Local-energy lower bounds in the S sector of (p̄, μ⁻, t)

Particle 1 is an antiproton of mass 8.88, 2 is a muon of mass 1, and 3 is a triton of mass 26.58, idealized as nonrelativistic point charges in continuous space. With ħ, e and the muon's mass set to 1,
H = p₁²/17.76 + p₂²/2 + p₃²/53.16 − 1/r₁ − 1/r₂ + 1/r₁₂,
where r₁ and r₂ are measured from particle 3 and p₃ = −p₁ − p₂.
The S sector has L = 0 and even parity. Its continuum starts at E∞ = −3.32812182…, the 1s energy of (p̄, t), whose reduced mass is about 6.656. Bound the bottom E₁ of its spectrum from below without knowing any higher level, with gaps relative to |E∞|.

Bounds are rounded outwards (lower ones down, upper ones up). Gaps come from the printed numbers, as does the final percentage, which is rounded up.

Barta's inequality. Take φ = exp(−S), which needn't be normalizable. Writing ψ = φf gives ⟨H⟩ = ∫ |φ|² Σᵢ|∇ᵢf|²/(2mᵢ) + ⟨Hφ/φ⟩, so E₁ is at least the infimum of the local energy Hφ/φ = V + Σᵢ(ΔᵢS − |∇ᵢS|²)/(2mᵢ). The poles of the potential V cancel if S's slope in each distance is exactly that pair's reduced mass times its attraction, here 6.6562437 × 1, (1329/1379) × 1 and −(222/247) × 1. That gives S₀ ≈ 6.65624r₁ + 0.963742r₂ − 0.898785r₁₂ and, with θᵢ the angle at particle i,
Hφ/φ ≈ −4.259 + 0.674 cos θ₁ + 0.866 cos θ₂ − 0.241 cos θ₃.
This is least on a straight line, since a stationary triangle would need all three cosines' coefficients to share a strict sign. With particle 1, 2 or 3 in the middle it is −4.308, −4.692 or −2.478, so E₁ ≥ −4.7. Dropping the repulsion and p₃² gives −4.94, which is worse. From above, 111 Hylleraas terms reach only −3.328089, so the bound is E₁ ≤ E∞ ≤ −3.328121.

Cubic corrections. Take S = S₀ + P/(ℓ² + r₁² + r₂²) with ℓ = 0.6, where the cubic P leaves those slopes unchanged wherever two particles meet. Hφ/φ is concave in P, so the best P solves a convex problem. Its terms were dropped one at a time, always the one least missed on a sample of triangles. The table admits them in the reverse order, and gives the best bound so far:
term added | E₁ ≥ | gap/|E∞|
r₁₂² | −4.7 | 0.41
r₂(r₁² − r₁₂²) | −4.7 | 0.41
r₁³ | −4.47 | 0.34
r₂³ | −3.873 | 0.16
r₁(r₂² − r₁₂²) | −3.813 | 0.15
[r₁r₂(r₁ + r₂ − r₁₂) + r₁₂(r₁² + r₂²)/2] | −3.793 | 0.14
r₁₂³ | −3.501 | 0.052
r₁₂(r₁² − r₂²) | −3.3896 | 0.018
r₁² | −3.3798 | 0.016
r₂² | −3.3783 | 0.015
With all the terms, ℓ = 0.3 gives −3.4076, ℓ = 1 gives −3.393 and ℓ = 3 gives −3.523.

Certificates. Clearing denominators turns Hφ/φ − E into a polynomial of degree 11, and its Bernstein coefficients are checked to be nonnegative on boxes of size and shape that cover all triangles, however large. With P's coefficients rounded, which can cost a little,
P = 0.234r₁₂² − 0.952r₁³ − 0.476r₂³ − 0.476r₂(r₁² − r₁₂²) proves E₁ ≥ −3.873;
P = 0.2246r₁₂² − 1.751r₁³ − 0.9472r₂³ − 0.8398r₁₂³ − 1.254r₁(r₂² − r₁₂²) − 1.355r₂(r₁² − r₁₂²) + 1.3[r₁r₂(r₁ + r₂ − r₁₂) + r₁₂(r₁² + r₂²)/2] proves E₁ ≥ −3.501;
P = 0.193r₁₂² − 1.53r₁³ − 1.03r₂³ − 0.678r₁₂³ − 1.04r₁(r₂² − r₁₂²) − 1.04r₂(r₁² − r₁₂²) − 0.366r₁₂(r₁² − r₂²) + 1.11[r₁r₂(r₁ + r₂ − r₁₂) + r₁₂(r₁² + r₂²)/2] proves E₁ ≥ −3.3917. On a few triangles, the local energy of S₀ compares as follows with that for the last P, whose three parts use the unrounded slopes:
r₁, r₂, r₁₂ | Hφ/φ for S₀ | S's three slopes | V | terms linear in S | quadratic term | Hφ/φ
0.2, 0.4, 0.4 | −3.393 | 6.35, 0.671, −0.195 | −5.000 | 5.730 | −3.177 | −2.447
0.2, 0.4, 0.6 | −2.478 | 6.50, 1.04, −0.338 | −5.833 | 6.690 | −2.944 | −2.087
0.2, 1, 0.8 | −4.308 | 6.46, 0.0625, 0.323 | −4.750 | 5.272 | −2.991 | −2.469
0.2, 1, 1.2 | −2.478 | 6.63, 0.496, −0.0159 | −5.167 | 5.206 | −3.286 | −3.247
0.4, 0.2, 0.2 | −4.693 | 5.62, 0.932, −0.499 | −2.500 | 4.006 | −3.311 | −1.805
0.4, 0.6, 0.8 | −2.978 | 5.96, 0.775, −0.0278 | −2.917 | 2.819 | −2.901 | −2.999
1, 0.4, 0.8 | −4.064 | 4.89, 1.29, −0.0902 | −2.250 | 3.754 | −2.806 | −1.302
1.2, 1.6, 2 | −3.162 | 5.40, 0.676, 0.198 | −0.958 | 0.735 | −2.629 | −2.852

What holds the cubic bound down at ℓ = 0.6. The dual optimum (uncertified) is a distribution over the triangles where Hφ/φ is least. Each row merges nearby triangles and shows the heaviest:
weight | r₁, r₂, r₁₂
38% | infinitely large, as 0.03 : 0.98 : 1.00
32% | 0.34, 1.33, 1.53
18% | ≈ 0, 1.20, 1.20 (flat)
6% | infinitely large, as 1.00 : 1.00 : ≈ 0 (flat)
2% | infinitely large, as 1.00 : 0.60 : 0.40 (flat)
1% | infinitely large, as 1.00 : ≈ 0 : 1.00 (flat)
3% | all others

Higher degrees. Take S = S₀ + P/(ℓ² + r₁² + r₂²)ⁿ, with P of degree 2n + 1 and ℓ from a coarse scan:
n | coefficients | ℓ | E₁ ≥ | gap/|E∞| | seconds
1 | 10 | 0.6 | −3.3783 | 0.015 | 1
2 | 40 | 3 | −3.33165 | 0.0011 | 20
3 | 98 | 5 | −3.328827 | 2.1e-4 | 100
At n = 3 the proof falls short of the optimum on sampled triangles by over 15% of the gap, so these functions may allow a better bound.
So −3.328827 ≤ E₁ ≤ −3.328121. That doesn't decide whether the μ⁻ binds, but any binding is under 0.022% of |E∞|.